Which operators carry a lower bound: 4 electrons in 5 orbitals of trisilane with its Si1–Si2 and Si2–Si3 bonds stretched to 4.10 Å

Trisilane (H₈Si₃, SMILES [SiH3][SiH2][SiH3], with its heavy atoms numbered from the left), with its Si1–Si2 and Si2–Si3 bonds stretched from 2.31 to 4.10 Å. We keep 4 electrons in 5 localized RHF/6-31G orbitals, and freeze the other 46. Filled in the mean field: 1 = sp(Si2), 2 = σ(Si1–Si2–Si3). Empty: 3 = σ*(Si1–Si2–Si3), 4 = σ*′(Si1–Si2–Si3), 5 = outer sp(Si2). Outer orbitals lie beyond the valence shells.

Let a_p and b_p remove an up and a down electron from orbital p, and E_pq = a_p†a_q + b_p†b_q. Then H = Σ h_pq E_pq + ½ Σ (pq|rs) (E_pq E_rs − δ_qr E_ps) is defined by these rounded integrals, with h_pq = h_qp and (pq|rs) = (qp|rs) = (rs|pq). Any others are set to zero. That can drop small repulsion integrals, apart from their mean field, which we add to h. With that and the rounding, this H is only a model of the active space. Energies are in millihartree.
h11 = −1155, h22 = −852, h33 = −805, h44 = −868, h55 = −561, h13 = 124, h15 = 74, h24 = 91, h35 = −89
(11|11) = 346, (11|22) = 212, (11|33) = 220, (11|44) = 282, (11|55) = 300, (22|22) = 218, (22|33) = 214, (22|44) = 210, (22|55) = 200, (33|33) = 222, (33|44) = 204, (33|55) = 205, (44|44) = 286, (44|55) = 246, (55|55) = 276
(12|12) = 44, (13|13) = 55, (14|14) = 40, (15|15) = 43, (23|23) = 82, (24|24) = 53, (25|25) = 11, (34|34) = 44, (35|35) = 26, (45|45) = 13
(11|13) = −84, (11|15) = −55, (11|24) = −57, (11|35) = 52, (22|13) = 2, (22|15) = −8, (22|24) = 6, (33|13) = −4, (33|15) = −22, (33|24) = 13, (44|13) = −49, (44|15) = −37, (44|24) = −56, (44|35) = 32, (55|13) = −62, (55|15) = −38, (55|24) = −40, (55|35) = 40
(12|14) = −17, (12|23) = 45, (12|25) = 2, (12|34) = 40, (12|45) = −11, (13|15) = 30, (13|24) = 42, (13|35) = −34, (14|23) = 16, (14|25) = −6, (14|34) = −6, (14|45) = −7, (15|24) = 14, (15|35) = −23, (23|25) = −7, (23|34) = 52, (23|45) = −22, (24|35) = −28, (25|34) = −6, (25|45) = −2, (34|45) = −10

E₀ is the lowest energy of this finite-basis H for 4 electrons with total spin 0. ⟨H⟩ is linear in the moments γ_pq = ⟨E_pq⟩ and Γ(pq|rs) = ⟨E_pq E_rs⟩ − δ_qr γ_ps, the spin-free one- and two-electron reduced density matrices (RDMs). As H is real, we can take the state to be real, with γ_pq = γ_qp and Γ(pq|rs) = Γ(rs|pq) = Γ(qp|sr). Minimizing ⟨H⟩ over all values of the moments that meet a chosen set of necessary conditions is a semidefinite program, and gives a lower bound (the variational 2-RDM method, or bootstrap).

Our operators are the excitations E_pq, the triplet excitations M_pq = √6 b_p†a_q, the singlet pairs S_pq = b_q a_p + b_p a_q, the triplet pairs T_pq = √6 a_q a_p, the hole pairs S† and T†, and c_p = √2 a_p and c†. The square roots only clear fractions. Averaging a state over all directions of its spin leaves γ and Γ unchanged, so we always do so, for trial states too. Then γ and Γ determine the averages of our operators' products. Normal ordering gives
⟨M_pq†M_rs⟩ = 3δ_pr γ_qs − Γ(qp|rs) − 2Γ(qs|rp)
⟨S_pq†S_rs⟩ = Γ(pr|qs) + Γ(ps|qr)
⟨T_pq†T_rs⟩ = Γ(pr|qs) − Γ(ps|qr)
For holes, add 2δ_pq w_rs + 2δ_rs w_pq − δ_ps w_rq − δ_rq w_ps to each Γ(pq|rs), where w = δ − γ.

The N-representability conditions that we impose are:
- Sum rules, two for the number of electrons and one for the total spin: Σ γ_pp = 4, Σ_r Γ(pq|rr) = 3γ_pq and Σ_r Γ(pr|rq) = 0.
- Box bounds: 0 ≤ γ_pp ≤ 2, 0 ≤ Γ(pp|qq) ≤ 4, and any other γ is within ±1 and Γ within ±2.
- ⟨A†A⟩ ≥ 0 for each single operator A above.
- The square O†O has ⟨O†O⟩ ≥ 0 for every real combination O of the operators in a chosen basis, so that their moment matrix ⟨A†B⟩ is positive semidefinite. It has a block for each type of operator, and the constant 1 counts as type E. Complete blocks give the P (S, T), Q (S†, T†) and G (E, M) conditions.

This H is small enough to diagonalize, so we do that first. To make a trial state, we take the main kets of the exact lowest state, and optimize and round their amplitudes. This trial state, which we don't normalize, gives an upper bound. In its kets, pq creates the singlet pair a_p†b_q† + a_q†b_p†, and pp creates a_p†b_p†.
ψ = 100|11 22⟩ − 57|11 33⟩ + 17|12 34⟩ − 11|22 44⟩ + 9|33 44⟩ + 8|14 23⟩ + 6|11 24⟩ − 6|11 44⟩ − 6|22 33⟩ − 4|13 44⟩ − 4|22 55⟩ − 3|22 35⟩ − 2|15 22⟩ + 2|33 55⟩ + |13 55⟩ − |15 24⟩
Its energy is U ≈ −2773.398, and its correlation energy, counted from its first ket, is 83. The orbitals hold 1.90, 1.47, 0.53, 0.10 and 0.01 electrons, each rounded separately. By the gap we mean U minus the lower bound, and by a gain or loss a rise or fall of the lower bound. We also use E₀ to judge our progress and decide when to stop.

We start with all 111 operators in the basis. The bound is then −2776.40, and the gap is 3.00. Adding the T1 and T2 conditions as well, ⟨O†O + OO†⟩ ≥ 0 for every cubic O, would leave 0.823. The question is which of our operators the bound needs, if we let the gap grow to a limit of about 31. Choices are made before rounding, and ties or very near ties are broken arbitrarily. Gains, losses and computed bounds follow from the rounded gaps, so a very small gain or loss shows as zero. Moments, matrix entries, weights and other diagnostics are each rounded from unrounded values, so they can disagree in the last digits, or show as zero when small. Numbers are computed in floating point unless they are called proved. Proved bounds are rounded outwards, and the windows between them come from the printed numbers, as do percentages. By the minimizer we mean the optimal moments, taken near their analytic centre if they aren't unique.

Leaving aside the smallest blocks:
block | operators | gap without it | gap with no other block
E | 26 | 59.9 | 43.2
M | 25 | 3.80 | 401
S | 15 | 7.10 | 1113
S† | 15 | 4.88 | 1262
T | 10 | 3.31 | 5460
T† | 10 | 3.00 | 5470

The dual solution is a certificate: it writes ⟨H⟩ as the bound plus nonnegative terms, such as weighted squares. A term's slack is its value in ψ, so the slacks add up to the gap and show where the bound, or ψ, falls short. In a tight certificate, an operator's square can therefore have a large weight only if the operator nearly annihilates ψ. A certificate's split into squares isn't unique, so squares that we quote in different places can come from different splits.

These are some of the certificate's main squares:
weight | operator | slack
142 | E15 − 0.37 E35 + 0.23 E33 − 0.41 + … | 0.32
56 | E13 − 0.69 E35 + 0.6 E33 − 1.11 + … | 0.40
53 | E23 + 0.89 E12 − 0.69 E45 + 0.58 E34 + … | 0.44
25 | M15 + 0.87 M44 + 0.84 M33 − 0.74 M35 + … | 0.11
13 | S44 + 0.54 S33 + 0.41 S22 − 0.18 S24 + … | 0.09
Since E15 takes an electron from the nearly empty outer sp(Si2), it nearly annihilates ψ, and its square averages to only 0.0058 there.
Since E35 takes an electron from the nearly empty outer sp(Si2), it nearly annihilates ψ, and its square averages to only 0.0056 there.
To see why S33 and S22 go together, note that S33|11 33⟩ = S22|11 22⟩. These kets have amplitudes −57 and 100 in ψ, so they cancel in S33 + 0.57 S22. Its square averages to 0.018 in ψ, against 0.93 for S33 alone.

We first remove the whole of blocks T†, c and c†, which leaves a gap of 3.00. We then try removing each operator in turn, and drop E44, E55, M52, M54, M55, S15†, S25†, S45†, T24 and T34, which add little. That leaves a gap of 3.04. From here we remove one operator at a time. Removing an operator is like adding an infinite ε to its diagonal entry in the moment matrix. As ε grows, the bound falls at the rate Z, the operator's diagonal entry in the certificate's Gram matrix. But Z shrinks as other operators take over, at first over the range r = −Z/(dZ/dε). So Zr is a rough guide to the loss. It is usually too low, and far too low if the others can't take over fully. One extra solve gives Z and r for every operator, from the interior-point solver's Hessian on the central path at a barrier weight of gap/200. The first time, we try every removal by solving again. After that we try the four with the least Zr, five at random, and those that lost least when last tried. We take the one that loses least, and the tables show it with a random sample of the others that we tried.

Next we remove these, with the gap after each: M25 → 3.08; M13 → 3.10; M42 → 3.12; M24 → 3.13; M45 → 3.15; M34 → 3.19; M22 → 3.23; M11 → 3.24; M21 → 3.30; M43 → 3.33; M12 → 3.36; M53 → 3.42.

With 69 operators left, the gap is 3.42. We try 10 removals, and show 6.
operator | Z | r | Zr | loss
E52 | 0.054 | 0.95 | 0.051 | 0.07
M33 | 0.95 | 0.11 | 0.10 | 0.21
M44 | 0.60 | 0.082 | 0.049 | 0.08
S11 | 0.65 | 1.6 | 1.0 | 1.86
S34 | 18 | 0.026 | 0.47 | 1.01
S23† | 6.7 | 0.017 | 0.11 | 0.19
We remove E52, which moves an electron from σ(Si1–Si2–Si3) to outer sp(Si2).

Next we remove these, with the gap after each: M44 → 3.57; T25 → 3.64.

With 66 operators left, the gap is 3.64. We try 10 removals, and show 6.
operator | Z | r | Zr | loss
E31 | 4.2 | 0.53 | 2.2 | 6.33
M33 | 0.28 | 0.24 | 0.067 | 0.08
S34† | 1.6 | 0.21 | 0.34 | 0.42
S35† | 0.35 | 0.92 | 0.32 | 0.49
T12 | 0.015 | 2.9 | 0.044 | 0.07
T13 | 0.066 | 1.3 | 0.086 | 0.16
We remove T12, which takes a triplet pair from sp(Si2) and σ(Si1–Si2–Si3).
The new minimizer has Γ(12|43) = −0.069 (−0.043 in ψ; coefficient 80 in ⟨H⟩, counting every term with this moment) and Γ(13|42) = 0.067 (0.042 in ψ; coefficient 84 in ⟨H⟩). For A = T14, B = T23 and C = T12,
⟨A†A⟩ = Γ(11|44) − Γ(14|41) = 0.153
⟨A†B⟩ = Γ(12|43) − Γ(13|42) = −0.136, ⟨B†B⟩ = Γ(22|33) − Γ(23|32) = 0.128
⟨A†C⟩ = Γ(11|24) − Γ(12|41) = 0.26, ⟨B†C⟩ = Γ(12|23) − Γ(13|22) = 0.09, ⟨C†C⟩ = Γ(11|22) − Γ(12|21) = 4.22
So O = A + B − 0.1C has ⟨O†O⟩ = −0.019, against 0.11 in ψ.

Next we remove M33, which leaves a gap of 3.79.

With 64 operators left, the gap is 3.79. We try 10 removals, and show 5.
operator | Z | r | Zr | loss
E12 | 41 | 0.046 | 1.9 | 3.86
E33 | 19 | 0.089 | 1.7 | 5.15
M31 | 0.056 | 1.4 | 0.078 | 0.14
M35 | 3.4 | 0.010 | 0.034 | 0.07
S34 | 18 | 0.031 | 0.56 | 1.09
We remove M35, which moves an electron from outer sp(Si2) to σ*(Si1–Si2–Si3) and flips its spin.
The new minimizer has Γ(33|55) = 0.010 (0.003 in ψ) and Γ(13|15) = −0.060 (−0.041 in ψ; coefficient 60 in ⟨H⟩). For A = M15, B = M35, C = M31 and D = M51,
⟨A†A⟩ = 3γ55 − 2Γ(11|55) − Γ(15|51) = 0.0188
⟨A†B⟩ = −2Γ(13|55) − Γ(15|53) = −0.0029, ⟨B†B⟩ = 3γ55 − 2Γ(33|55) − Γ(35|53) = 0.0086
⟨A†C⟩ = −3Γ(13|15) = 0.180, ⟨B†C⟩ = 3γ15 − Γ(13|35) − 2Γ(15|33) = −0.127, ⟨C†C⟩ = 3γ11 − 2Γ(11|33) − Γ(13|31) = 4.27
⟨A†D⟩ = −3Γ(15|15) = 0.251, ⟨B†D⟩ = −3Γ(15|35) = −0.073, ⟨C†D⟩ = −2Γ(11|35) − Γ(13|51) = 0.00, ⟨D†D⟩ = 3γ11 − 2Γ(11|55) − Γ(15|51) = 5.66
So O = A − 0.7B − 0.06C − 0.05D has ⟨O†O⟩ = −0.0059, against 0.0062 in ψ.

Next we remove these, with the gap after each: M31 → 3.93; M15 → 3.93; M51 → 3.93.

With 60 operators left, the gap is 3.93. We try 11 removals, and show 6.
operator | Z | r | Zr | loss
E11 | 0.82 | 0.17 | 0.14 | 0.14
S34 | 17 | 0.028 | 0.48 | 1.09
S45 | 29 | 0.0032 | 0.093 | 0.44
S22† | 3.4 | 0.023 | 0.078 | 1.02
S23† | 6.9 | 0.016 | 0.11 | 0.17
T13 | 0.059 | 1.1 | 0.065 | 0.10
We remove T13, which takes a triplet pair from sp(Si2) and σ*(Si1–Si2–Si3). That makes E11 matter more: its loss rises from 0.14 to 0.30.
The new minimizer has Γ(11|35) = −0.027 (0.003 in ψ; coefficient 104 in ⟨H⟩) and Γ(15|51) = 0.0024 (0.0007 in ψ; coefficient 43 in ⟨H⟩). For A = T15 and B = T13,
⟨A†A⟩ = Γ(11|55) − Γ(15|51) = 0.0004
⟨A†B⟩ = Γ(11|35) − Γ(13|51) = −0.049, ⟨B†B⟩ = Γ(11|33) − Γ(13|31) = 1.30
So O = A + 0.04B has ⟨O†O⟩ = −0.0014, against 0.0026 in ψ.

Next we remove these, with the gap after each: T35 → 4.10; T15 → 4.10; S23† → 4.24.

With 56 operators left, the gap is 4.24. We try 10 removals, and show 6.
operator | Z | r | Zr | loss
E35 | 44 | 0.026 | 1.1 | 2.42
M23 | 0.67 | 0.16 | 0.11 | 0.25
S45 | 30 | 0.0024 | 0.072 | 0.53
S22† | 2.5 | 0.055 | 0.14 | 1.32
T14 | 2.4 | 0.10 | 0.24 | 0.26
T45 | 3.7 | 0.022 | 0.081 | 0.27
We remove M23, which moves an electron from σ*(Si1–Si2–Si3) to σ(Si1–Si2–Si3) and flips its spin.
The new minimizer has Γ(14|23) = −0.08 (−0.01 in ψ; coefficient 32 in ⟨H⟩) and Γ(12|34) = −0.214 (−0.243 in ψ; coefficient 80 in ⟨H⟩). For A = M14, B = M23, C = M32 and D = M41,
⟨A†A⟩ = 3γ44 − 2Γ(11|44) − Γ(14|41) = 0.27
⟨A†B⟩ = −2Γ(12|34) − Γ(14|32) = 0.38, ⟨B†B⟩ = 3γ33 − 2Γ(22|33) − Γ(23|32) = 1.42
⟨A†C⟩ = −2Γ(13|24) − Γ(14|23) = 0.89, ⟨B†C⟩ = −3Γ(23|23) = 2.35, ⟨C†C⟩ = 3γ22 − 2Γ(22|33) − Γ(23|32) = 4.41
⟨A†D⟩ = −3Γ(14|14) = 0.78, ⟨B†D⟩ = −2Γ(13|24) − Γ(14|23) = 0.89, ⟨C†D⟩ = −2Γ(12|34) − Γ(14|32) = 0.38, ⟨D†D⟩ = 3γ11 − 2Γ(11|44) − Γ(14|41) = 5.58
So O = A + 0.7B − 0.6C − 0.2D has ⟨O†O⟩ = −0.20, against 0.084 in ψ.

Next we remove these, with the gap after each: M14 → 4.51; M32 → 4.51; M41 → 4.51; T45 → 4.65.

With 51 operators left, the gap is 4.65. We try 10 removals, and show 8.
operator | Z | r | Zr | loss
E25 | 43 | 0.020 | 0.86 | 1.49
E32 | 16 | 0.76 | 12 | 14.68
E45 | 40 | 0.017 | 0.68 | 2.45
S44 | 20 | 0.15 | 3.0 | 3.92
S14† | 14 | 0.014 | 0.20 | 0.11
S34† | 0.82 | 0.25 | 0.21 | 0.11
T14 | 2.1 | 0.083 | 0.17 | 0.07
T23 | 2.7 | 0.064 | 0.17 | 0.07
We remove T14, which takes a triplet pair from sp(Si2) and σ*′(Si1–Si2–Si3).
The new minimizer has Γ(13|42) = 0.077 (0.042 in ψ; coefficient 84 in ⟨H⟩), Γ(12|43) = −0.075 (−0.043 in ψ; coefficient 80 in ⟨H⟩), Γ(11|44) = 0.072, Γ(14|41) = −0.066, Γ(22|33) = 0.056 and Γ(23|32) = −0.053. For O = T23 + 0.9 T14,
⟨O†O⟩ = [Γ(22|33) − Γ(23|32)] + 0.81[Γ(11|44) − Γ(14|41)] + 1.8[Γ(12|43) − Γ(13|42)] = 0.109 + 0.112 − 0.274 = −0.053, against 0.11 in ψ.

Next we remove these, with the gap after each: T23 → 4.72; S34† → 4.82; S12† → 4.83; S14† → 4.83; S55† → 5.10; S45 → 5.42.

With 44 operators left, the gap is 5.42. We try 10 removals, and show 9.
operator | Z | r | Zr | loss
E22 | 25 | 0.47 | 12 | 57.4
E23 | 55 | 0.37 | 20 | 19.14
E53 | 0.94 | 0.47 | 0.44 | 0.63
E54 | 2.0 | 0.13 | 0.26 | 0.48
S14 | 14 | 0.026 | 0.36 | 0.55
S22† | 2.3 | 0.078 | 0.18 | 1.00
S24† | 1.4 | 0.36 | 0.50 | 0.80
S35† | 0.36 | 0.94 | 0.34 | 0.45
S44† | 0.30 | 2.2 | 0.66 | 1.05
We remove S35†, which puts a singlet pair into σ*(Si1–Si2–Si3) and outer sp(Si2).
The new minimizer has Γ(13|13) = −0.16 (−0.09 in ψ; coefficient 55 in ⟨H⟩) and Γ(13|15) = −0.09 (−0.04 in ψ; coefficient 60 in ⟨H⟩). For A = S11†, B = S35†, C = S33† and D = S44†,
⟨A†A⟩ = 4 − 4γ11 + 2Γ(11|11) = 0.102
⟨A†B⟩ = 2Γ(13|15) = −0.182, ⟨B†B⟩ = 2 − γ33 − γ55 + Γ(33|55) + Γ(35|53) = 1.51
⟨A†C⟩ = 2Γ(13|13) = −0.318, ⟨B†C⟩ = −2γ35 + 2Γ(33|35) = −0.03, ⟨C†C⟩ = 4 − 4γ33 + 2Γ(33|33) = 2.91
⟨A†D⟩ = 2Γ(14|14) = −0.505, ⟨B†D⟩ = 2Γ(34|54) = 0.02, ⟨C†D⟩ = 2Γ(34|34) = 0.20, ⟨D†D⟩ = 4 − 4γ44 + 2Γ(44|44) = 3.66
So O = A + 0.12B + 0.1C + 0.1D has ⟨O†O⟩ = −0.015, against 0.020 in ψ.

Next we remove these, with the gap after each: E54 → 6.40; S14 → 6.79; S44† → 7.68.

With 40 operators left, the gap is 7.68. We try 9 removals, and show 7.
operator | Z | r | Zr | loss
E43 | 7.7 | 0.28 | 2.2 | 41.0
S13 | 1.7 | 0.20 | 0.34 | 1.01
S22 | 3.2 | 1.0 | 3.2 | 29.4
S23 | 11 | 0.034 | 0.37 | 3.51
S11† | 11 | 0.39 | 4.3 | 2.81
S22† | 1.6 | 0.24 | 0.38 | 1.35
S24† | 1.4 | 0.33 | 0.46 | 0.84
We remove S24†, which puts a singlet pair into σ(Si1–Si2–Si3) and σ*′(Si1–Si2–Si3).
The new minimizer has Γ(12|14) = 0.07 (0.01 in ψ; coefficient −34 in ⟨H⟩) and Γ(11|33) = 0.88 (0.96 in ψ). For A = S11†, B = S13† and C = S24†,
⟨A†A⟩ = 4 − 4γ11 + 2Γ(11|11) = 0.08
⟨A†B⟩ = −2γ13 + 2Γ(11|13) = 0.068, ⟨B†B⟩ = 2 − γ11 − γ33 + Γ(11|33) + Γ(13|31) = 0.13
⟨A†C⟩ = 2Γ(12|14) = 0.13, ⟨B†C⟩ = Γ(12|34) + Γ(14|32) = −0.19, ⟨C†C⟩ = 2 − γ22 − γ44 + Γ(22|44) + Γ(24|42) = 0.48
So O = A − B − 0.6C has ⟨O†O⟩ = −0.14, against 0.066 in ψ.

Next we remove S22†, which leaves a gap of 9.38.

With 38 operators left, the gap is 9.38. We try 11 removals, and show 6.
operator | Z | r | Zr | loss
E12 | 44 | 0.84 | 37 | 105.5
E53 | 0.85 | 0.57 | 0.48 | 0.86
S13 | 2.2 | 0.29 | 0.64 | 1.45
S23 | 13 | 0.055 | 0.72 | 3.76
S25 | 46 | 0.027 | 1.2 | 1.37
S33† | 0.29 | 1.9 | 0.55 | 0.76
We remove S33†, which puts a singlet pair into σ*(Si1–Si2–Si3).
The new minimizer has Γ(13|13) = −0.238 (−0.09 in ψ; coefficient 55 in ⟨H⟩), Γ(11|11) = 1.806 (1.836 in ψ), γ11 = 1.896, γ33 = 0.54 and Γ(33|33) = 0.46. For O = S11† + 0.2 S33†,
⟨O†O⟩ = [4 − 4γ11 + 2Γ(11|11)] + 0.04[4 − 4γ33 + 2Γ(33|33)] + 0.8Γ(13|13) = 0.028 + 0.110 − 0.190 = −0.052, against 0.12 in ψ.

Next we remove these, with the gap after each: S13† → 10.49; S11† → 10.49.

With 35 operators left, the gap is 10.49. We try 9 removals, and show 7.
operator | Z | r | Zr | loss
E35 | 69 | 0.12 | 8.3 | 22.8
E53 | 0.81 | 0.56 | 0.45 | 0.68
S13 | 2.4 | 0.36 | 0.86 | 1.73
S23 | 11 | 0.069 | 0.76 | 3.76
S25 | 46 | 0.024 | 1.1 | 1.72
S33 | 10 | 0.86 | 8.6 | 17.51
S35 | 54 | 0.054 | 2.9 | 57.4
We remove E53, which moves an electron from σ*(Si1–Si2–Si3) to outer sp(Si2).

With 34 operators left, the gap is 11.17. We try 11 removals, and show 8.
operator | Z | r | Zr | loss
E13 | 70 | 1.0 | 70 | 178.1
E32 | 16 | 2.0 | 32 | 37.4
E51 | 1.1 | 1.4 | 1.5 | 3.02
S13 | 3.1 | 0.55 | 1.7 | 6.21
S15 | 57 | 0.056 | 3.2 | 60.3
S23 | 11 | 0.10 | 1.1 | 4.52
S25 | 46 | 0.037 | 1.7 | 2.11
S55 | 75 | 0.16 | 12 | 127.8
We remove S25, which takes a singlet pair from σ(Si1–Si2–Si3) and outer sp(Si2).
The new minimizer has Γ(24|53) = −0.026 (0.008 in ψ; coefficient −56 in ⟨H⟩) and Γ(15|22) = −0.12 (−0.05 in ψ; coefficient −16 in ⟨H⟩). For A = S25, B = S34 and C = S12,
⟨A†A⟩ = Γ(22|55) + Γ(25|52) = 0
⟨A†B⟩ = Γ(23|54) + Γ(24|53) = −0.005, ⟨B†B⟩ = Γ(33|44) + Γ(34|43) = 0.09
⟨A†C⟩ = Γ(12|25) + Γ(15|22) = −0.14, ⟨B†C⟩ = Γ(13|24) + Γ(14|23) = −0.36, ⟨C†C⟩ = Γ(11|22) + Γ(12|21) = 1.50
So O = A + 0.8B + 0.3C has ⟨O†O⟩ = −0.072, against 0.012 in ψ.

Next we remove these, with the gap after each: S12 → 14.42; E51 → 17.35; S23 → 20.69; S34 → 20.69.

Every removal that we try now would take the gap past our limit, so we stop. A check of all the removals shows that the cheapest, of E41, would raise it to 52.5. We end with these 29 operators, for which the bound is −2794.09 and the gap is 20.69:
Block E: all but E44, E51, E52, E53, E54 and E55
Block S: all but S12, S14, S23, S25, S34 and S45

Losses don't add. Two operators that can stand in for each other lose more together than the sum, and two that need each other lose less. We try a random 40 of the 310 pairs that share an orbital or a block. These are the three that lose most relative to the sum, the two that lose least, and three more at random:
A | B | without A | without B | without both
E13 | E31 | 195.0 | 69.7 | 718
E13 | S33 | 195.0 | 68.3 | 461
E15 | E42 | 256.1 | 208.0 | 397
E23 | E33 | 246.2 | 283 | 456
E25 | S24 | 69.9 | 38.6 | 183.0
E42 | E45 | 208.0 | 152.6 | 368
E45 | S44 | 152.6 | 58.8 | 311
S13 | S15 | 96.8 | 62.2 | 167.2

For comparison, a greedy search upwards from an empty basis picks these, with the gap after each: S13†, S22†, S24† and S33† → 4712; S15† → 4316; S11† → 3903; S35† → 3608; S44† → 3248; S55† → 2907; S12, S23 and S34 → 1988; S14 → 1567; S25 → 1329; E31 and E35 → 1202; E15, E24 and E53 → 831; E44 → 723; E55 → 624; E22 → 552; E51 → 475; S45 → 424; T13, T24 and T35 → 276.5; E13 → 242.5; T15 → 222.4.

The sum-of-squares certificate for the conditions that we chose, rounded to rational numbers and verified in exact arithmetic, proves E₀ ≥ −2794.09. These are some of its main squares:
weight | operator | slack
97 | E15 + 0.42 E13 + 0.3 E22 + 0.23 E33 + … | 2.9
81 | E35 − 0.78 E13 − 0.35 E33 − 0.35 E22 + … | 2.7
70 | E14 − 0.35 E12 + 0.17 E32 + 0.15 E41 + … | 1.4
52 | E23 + 0.84 E34 + 0.72 E12 + 0.54 E32 + … | 1.1
35 | E24 + 0.67 E33 + 0.41 E22 − 1.16 + … | 2.0
15 | S44 − 0.7 S24 + 0.38 S33 + 0.34 S22 + … | 0.5
The sum E22 + E33 counts the electrons in σ(Si1–Si2–Si3) and σ*(Si1–Si2–Si3) together, and that number fluctuates much less than its parts: its variance is 0.029 in ψ, against 0.72 for E22 alone.

With the trial state, we have proved −2794.09 ≤ E₀ ≤ −2773.39, a window of 20.70, or 25% of ψ's correlation energy. Our earlier diagonalization gave E₀ ≈ −2774.20, so the lower bound is off by 19.89 and the upper by 0.81.